The cost of spin 19 in Hf³²⁺

In atomic units and in the continuum, 40 electrons around a fixed charge 72 have H = Σ (pᵢ²/2 − 72/rᵢ) + Σ 1/rᵢⱼ, with 780 pairs. E is the lowest energy, and E′ the lowest with 39 spins up and 1 down (total spin at least 19). Bound Δ = E′ − E.

Final and intermediate bounds are rounded outwards (lower ones down, upper ones up), with their coefficients rounded in the safe direction. Percentages come from the printed numbers.

1. Bare shells. Each spin has n² places at −2592/n². Freely filled, the shells hold 2, 8, 18, 12. At spin 19 they hold 1, 4, 9, 16, 9 up and 1 down. Without repulsion,
E ≥ −2592·(2 + 8/4 + 18/9 + 12/16) = −17496,
E′ ≥ −2592·(2 + 4/4 + 9/9 + 16/16 + 9/25) ≥ −13894.

2. Screened shells. Let v = δ/(e^(δr) − 1). Lowering the centrifugal 1/r² to v² + δv makes −72v solvable (Eckart), with levels −(72/n − nδ/2)²/2 for all ℓ < n. Once n²δ ≥ 144 a level counts as 0, which is higher. The two fillings give at least
S = −(72 − δ/2)² − 4(36 − δ)² − 9(24 − 3δ/2)² = −15552 + 1008δ − 49δ²/2, if δ ≥ 9, which unbinds n = 4 and leaves 12 of the 40 at zero energy;
S′ = −(72 − δ/2)² − 2(36 − δ)² − (9/2)(24 − 3δ/2)² − 8(18 − 2δ)² = −12960 + 1116δ − 355δ²/8, if δ ≥ 5.76, which unbinds n = 5 and leaves 9 of the 40 at zero energy.
A cloud with potential Q(1/r − v) turns p²/2 − 72/r into Q/72 of the screened operator plus 1 − Q/72 of the bare one, and each is filled separately.

3. Onsager's inequality. The kernel (1 − e^(−μr))/r < 1/r is positive definite, and completing its square about a potential u(r)/r with u(0) = 0 gives Σ 1/rᵢⱼ ≥ Σ u(rᵢ)/rᵢ − ½∫(u′² + u″²/μ²)dr − 20μ. For u = Q(1 − rv) the integral term is Q²(δ + δ³/(5μ²))(15 − π²)/36, and (15 − π²)/36 < 1/7. Here and below, the rows show each energy's best Q from a scan of integers, and one other.
Q = 40, μ = 1.7δ: E ≥ (5/9)S − (4/9)·17496 − (1600/7 + 1600/(35·1.7²) + 40·1.7/2)δ ≥ −16416 + 281.6δ − 13.62δ², at least −14962 for δ = 10.
Q = 45, μ = 1.8δ: E ≥ (5/8)S − (3/8)·17496 − (2025/7 + 2025/(35·1.8²) + 40·1.8/2)δ ≥ −16281 + 286.8δ − 15.32δ², at least −14939 for δ = 9.4.
Q = 40, μ = 1.7δ: E′ ≥ (5/9)S′ − (4/9)·13894 − (1600/7 + 1600/(35·1.7²) + 40·1.7/2)δ ≥ −13376 + 341.6δ − 24.66δ², at least −12194 for δ = 6.9.
Q = 45, μ = 1.8δ: E′ ≥ (5/8)S′ − (3/8)·13894 − (2025/7 + 2025/(35·1.8²) + 40·1.8/2)δ ≥ −13311 + 354.3δ − 27.74δ², at least −12180 for δ = 6.4.

4. Trial states. For this bound, take the fillings 1s² 2p⁶ 2s² 3d¹⁰ 3s² 3p⁶ 4f¹² and 1s² 2p³ 2s¹ 3d⁵ 3s¹ 3p³ 4f⁷ 4s¹ 4p³ 4d⁵ 5g⁹, which needn't be the atom's own. Average over determinants and drop exchange. By Newton's theorem each pair repels by at most ⟨1/r⟩ of its later member, so each subshell sees a point charge Z* and can be hydrogenic. Within a nodeless one there is a further factor 1 − C(4n, 2n)/16ⁿ, at most 5/8 for 1s, 0.73 for 2p, 0.78 for 3d, 0.81 for 4f and 0.83 for 5g. Some combination of hydrogenic 3d and 4d is orthogonal to the 3d already chosen, and serves as 4d with energy at most −Z*²/32; likewise for 2s, 3s, 3p, 4s and 4p.
1s²: Z* = 72 − 5/16 = 71.6875, energy −2·71.6875²/2 ≤ −5139
2p⁶: Z* = 72 − 2 − 2.5·0.73 = 68.175, energy −6·68.175²/8 ≤ −3485
2s²: Z* = 72 − 8 − 0.5 = 63.5, energy −2·63.5²/8 ≤ −1008
3d¹⁰: Z* = 72 − 10 − 4.5·0.78 = 58.49, energy −10·58.49²/18 ≤ −1900
3s²: Z* = 72 − 20 − 0.5 = 51.5, energy −2·51.5²/18 ≤ −294
3p⁶: Z* = 72 − 22 − 2.5 = 47.5, energy −6·47.5²/18 ≤ −752
4f¹²: Z* = 72 − 28 − 5.5·0.81 = 39.545, energy −12·39.545²/32 ≤ −586
The sum gives E ≤ −13164.
1s²: Z* = 72 − 5/16 = 71.6875, energy −2·71.6875²/2 ≤ −5139
2p³ (3↑, 0↓): Z* = 72 − 2 − 0.73 = 69.27, energy −3·69.27²/8 ≤ −1799
2s¹ (1↑, 0↓): Z* = 72 − 5 = 67, energy −67²/8 ≤ −561
3d⁵ (5↑, 0↓): Z* = 72 − 6 − 2·0.78 = 64.44, energy −5·64.44²/18 ≤ −1153
3s¹ (1↑, 0↓): Z* = 72 − 11 = 61, energy −61²/18 ≤ −206
3p³ (3↑, 0↓): Z* = 72 − 12 − 1 = 59, energy −3·59²/18 ≤ −580
4f⁷ (7↑, 0↓): Z* = 72 − 15 − 3·0.81 = 54.57, energy −7·54.57²/32 ≤ −651
4s¹ (1↑, 0↓): Z* = 72 − 22 = 50, energy −50²/32 ≤ −78
4p³ (3↑, 0↓): Z* = 72 − 23 − 1 = 48, energy −3·48²/32 = −216
4d⁵ (5↑, 0↓): Z* = 72 − 26 − 2 = 44, energy −5·44²/32 ≤ −302
5g⁹ (9↑, 0↓): Z* = 72 − 31 − 4·0.83 = 37.68, energy −9·37.68²/50 ≤ −255
The sum gives E′ ≤ −10940.

Result: Δ ≥ 13164 − 12180 = 984 and Δ ≤ 14939 − 10940 = 3999. So the ground state of Hf³²⁺ has spin at most 18. The bare shells alone give Δ ≥ −730, so the proof needs the screening. The interval from 984 to 3999 is 83.7% as wide as the bare value of Δ, which step 1 puts at 17496 − 13894 = 3602. A numerical mean field gives −13774 and −11371, so Δ ≈ 2403 (uncertified).

Second case. The cost of spin 18 in Fl⁷⁴⁺. 40 electrons around a fixed charge 114 have H = Σ (pᵢ²/2 − 114/rᵢ) + Σ 1/rᵢⱼ, with 780 pairs. E is the lowest energy, and E′ the lowest with 38 spins up and 2 down (total spin at least 18).

1. Bare shells. Each spin has n² places at −6498/n². Freely filled, the shells hold 2, 8, 18, 12. At spin 18 they hold 1, 4, 9, 16, 8 up and 1, 1 down. Without repulsion,
E ≥ −6498·(2 + 8/4 + 18/9 + 12/16) = −87723/2 ≥ −43870,
E′ ≥ −6498·(2 + 5/4 + 9/9 + 16/16 + 8/25) ≥ −36200.

2. Screened shells. The two fillings give at least
S = −(114 − δ/2)² − 4(57 − δ)² − 9(38 − 3δ/2)² = −38988 + 1596δ − 49δ²/2, if δ ≥ 57/4, which unbinds n = 4 and leaves 12 of the 40 at zero energy;
S′ = −(114 − δ/2)² − (5/2)(57 − δ)² − (9/2)(38 − 3δ/2)² − 8(57/2 − 2δ)² = −68229/2 + 1824δ − 359δ²/8, if δ ≥ 9.12, which unbinds n = 5 and leaves 8 of the 40 at zero energy.

3. Onsager's inequality. The kernel (1 − e^(−μr))/r < 1/r is positive definite, and completing its square about a potential u(r)/r with u(0) = 0 gives Σ 1/rᵢⱼ ≥ Σ u(rᵢ)/rᵢ − ½∫(u′² + u″²/μ²)dr − 20μ.
Q = 40, μ = 1.7δ: E ≥ (20/57)S − (37/57)·43870 − (1600/7 + 1600/(35·1.7²) + 40·1.7/2)δ ≥ −42160 + 281.6δ − 8.597δ², at least −39860 for δ = 16.
Q = 44, μ = 1.8δ: E ≥ (22/57)S − (35/57)·43870 − (1936/7 + 1936/(35·1.8²) + 40·1.8/2)δ ≥ −41990 + 286.3δ − 9.457δ², at least −39830 for δ = 15.
Q = 40, μ = 1.7δ: E′ ≥ (20/57)S′ − (37/57)·36200 − (1600/7 + 1600/(35·1.7²) + 40·1.7/2)δ ≥ −35470 + 361.6δ − 15.75δ², at least −33400 for δ = 11.
Q = 45, μ = 1.8δ: E′ ≥ (15/38)S′ − (23/38)·36200 − (2025/7 + 2025/(35·1.8²) + 40·1.8/2)δ ≥ −35380 + 376.8δ − 17.72δ², at least −33380 for δ = 11.

4. Trial states.
1s²: Z* = 114 − 5/16 = 113.6875, energy −2·113.6875²/2 ≤ −12924
2p⁶: Z* = 114 − 2 − 2.5·0.73 = 110.175, energy −6·110.175²/8 ≤ −9103
2s²: Z* = 114 − 8 − 0.5 = 105.5, energy −2·105.5²/8 ≤ −2782
3d¹⁰: Z* = 114 − 10 − 4.5·0.78 = 100.49, energy −10·100.49²/18 ≤ −5610
3s²: Z* = 114 − 20 − 0.5 = 93.5, energy −2·93.5²/18 ≤ −971
3p⁶: Z* = 114 − 22 − 2.5 = 89.5, energy −6·89.5²/18 ≤ −2670
4f¹²: Z* = 114 − 28 − 5.5·0.81 = 81.545, energy −12·81.545²/32 ≤ −2493
The sum is −36553, and rounding up, E ≤ −36550.
1s²: Z* = 114 − 5/16 = 113.6875, energy −2·113.6875²/2 ≤ −12924
2p⁴ (3↑, 1↓): Z* = 114 − 2 − 1.5·0.73 = 110.905, energy −4·110.905²/8 ≤ −6149
2s¹ (1↑, 0↓): Z* = 114 − 6 = 108, energy −108²/8 = −1458
3d⁵ (5↑, 0↓): Z* = 114 − 7 − 2·0.78 = 105.44, energy −5·105.44²/18 ≤ −3088
3s¹ (1↑, 0↓): Z* = 114 − 12 = 102, energy −102²/18 = −578
3p³ (3↑, 0↓): Z* = 114 − 13 − 1 = 100, energy −3·100²/18 ≤ −1666
4f⁷ (7↑, 0↓): Z* = 114 − 16 − 3·0.81 = 95.57, energy −7·95.57²/32 ≤ −1997
4s¹ (1↑, 0↓): Z* = 114 − 23 = 91, energy −91²/32 ≤ −258
4p³ (3↑, 0↓): Z* = 114 − 24 − 1 = 89, energy −3·89²/32 ≤ −742
4d⁵ (5↑, 0↓): Z* = 114 − 27 − 2 = 85, energy −5·85²/32 ≤ −1128
5g⁸ (8↑, 0↓): Z* = 114 − 32 − 3.5·0.83 = 79.095, energy −8·79.095²/50 ≤ −1000
The sum is −30988, and rounding up, E′ ≤ −30980.

Result: Δ ≥ 36550 − 33380 = 3170 and Δ ≤ 39830 − 30980 = 8850. So the ground state of Fl⁷⁴⁺ has spin at most 17. The bare shells already prove this, with Δ ≥ 350. The interval from 3170 to 8850 is 74.1% as wide as the bare value of Δ, which step 1 puts at 43870 − 36200 = 7670. A numerical mean field gives −37713 and −31823, so Δ ≈ 5890 (uncertified).